Energy bounds for the spin-½ Heisenberg chain with silver-mean bonds

An infinite chain has spins Sₙ of length ½ (ħ = 1). A bond of type A adds 0.5 Sₙ·Sₙ₊₁ to H, and one of type B adds Sₙ·Sₙ₊₁. The letters are those of the infinite word that A → AAB, B → A generates. Bound the ground-state energy per site, e.

Bounds are rounded outwards (lower ones down, upper ones up). Gaps come from the printed bounds.

The word begins AABAABAAABAABAAABAABAABA. The letter counts transform by [[2, 1], [1, 0]], with leading eigenvalue 1 + √2, so A and B have frequencies √2/2 and (2 − √2)/2. Counting longer words in the substituted ones gives theirs likewise. Share each term equally among the windows of three spins that hold it. H is the sum of the windows' operators, so e is at least the mean of their lowest levels.

bonds | frequency | operator | lowest level
AA | −1 + √2 | 0.25 S₁·S₂ + 0.25 S₂·S₃ | −0.25
AB | (2 − √2)/2 | 0.25 S₁·S₂ + 0.5 S₂·S₃ | −(3 + 2√3)/16 ≈ −0.4040
BA | (2 − √2)/2 | 0.5 S₁·S₂ + 0.25 S₂·S₃ | −(3 + 2√3)/16 ≈ −0.4040

So e ≥ −0.3403.

On four spins equal shares give −0.3571. Shares may depend on the word, if they still add up along the chain. These optimized and rounded ones do better:

bonds | frequency | operator | lowest level
AAA | (−4 + 3√2)/2 | 0.05 S₁·S₂ + 0.4 S₂·S₃ + 0.05 S₃·S₄ | −(5 + 2√13)/40 ≈ −0.3053
AAB | (2 − √2)/2 | 0.05 S₁·S₂ + 0.3 S₂·S₃ + 0.3 S₃·S₄ | −(13 + 2√43)/80 ≈ −0.3264
ABA | (2 − √2)/2 | 0.15 S₁·S₂ + 0.4 S₂·S₃ + 0.15 S₃·S₄ | −(7 + 2√13)/40 ≈ −0.3553
BAA | (2 − √2)/2 | 0.3 S₁·S₂ + 0.3 S₂·S₃ + 0.05 S₃·S₄ | −(13 + 2√43)/80 ≈ −0.3264

So e ≥ −0.3324.

On five spins equal shares give −0.3279. These optimized and rounded ones do better:

bonds | frequency | operator | lowest level
AAAB | (−4 + 3√2)/2 | 0.05 S₁·S₂ + 0.2 S₂·S₃ + 0.15 S₃·S₄ + 0.1 S₄·S₅ | −0.2463
AABA | (2 − √2)/2 | 0.05 S₁·S₂ + 0.15 S₂·S₃ + 0.4 S₃·S₄ + 0.15 S₄·S₅ | −0.3690
ABAA | (2 − √2)/2 | 0.15 S₁·S₂ + 0.4 S₂·S₃ + 0.15 S₃·S₄ + 0.05 S₄·S₅ | −0.3690
BAAA | (−4 + 3√2)/2 | 0.1 S₁·S₂ + 0.15 S₂·S₃ + 0.2 S₃·S₄ + 0.05 S₄·S₅ | −0.2463
BAAB | 3 − 2√2 | 0.1 S₁·S₂ + 0.15 S₂·S₃ + 0.15 S₃·S₄ + 0.1 S₄·S₅ | −0.2346

So e ≥ −0.3162.

From above, cut the chain into blocks in symmetrized ground states, so that cut bonds average to zero. For example, open blocks have ground energies −0.375 for A, −0.750 for B, −0.808 for AAA, −1.161 for AAB and −1.000 for ABA. Optimized cuts give e ≤ −0.265 for blocks of up to 2 spins, −0.286 for 4, −0.291 for 6, −0.294 for 8, −0.2965 for 10, −0.2972 for 12 and −0.2979 for 14. With up to six, the main blocks are BAAAB (30% of the spins), ABAA (18%) and BAABA (15%). After 8 substitutions A and B become blocks of 1393 and 577 spins that tile the chain with the frequencies of A and B. On them, matrix-product states of bond dimension 16 have energies of at most −420.51 and −173.82, so the mean energy over the mean length gives e ≤ −0.3017.

In the optimized lower bounds below, each window may pass to the next any operator on their common spins, which can beat the shares printed above. A gap is the distance to −0.3017, as a fraction of |e| ≈ 0.3017.

spins | words | equal shares | gap | optimized | gap | time
3 | 3 | −0.3403 | 13% | −0.3403 | 13% | 0.1 s
4 | 4 | −0.3571 | 18% | −0.332 | 10% | 0.2 s
5 | 5 | −0.3279 | 8.7% | −0.315 | 4.4% | 0.3 s
6 | 6 | −0.334 | 11% | −0.314 | 4.1% | 0.5 s
7 | 7 | −0.322 | 6.7% | −0.3081 | 2.1% | 0.8 s
8 | 8 | −0.324 | 7.4% | −0.3058 | 1.4% | 3 s

Hence −0.3058 ≤ e ≤ −0.3017. The lower bound comes from the optimized windows of eight spins in this table, by a separate certificate that is not printed.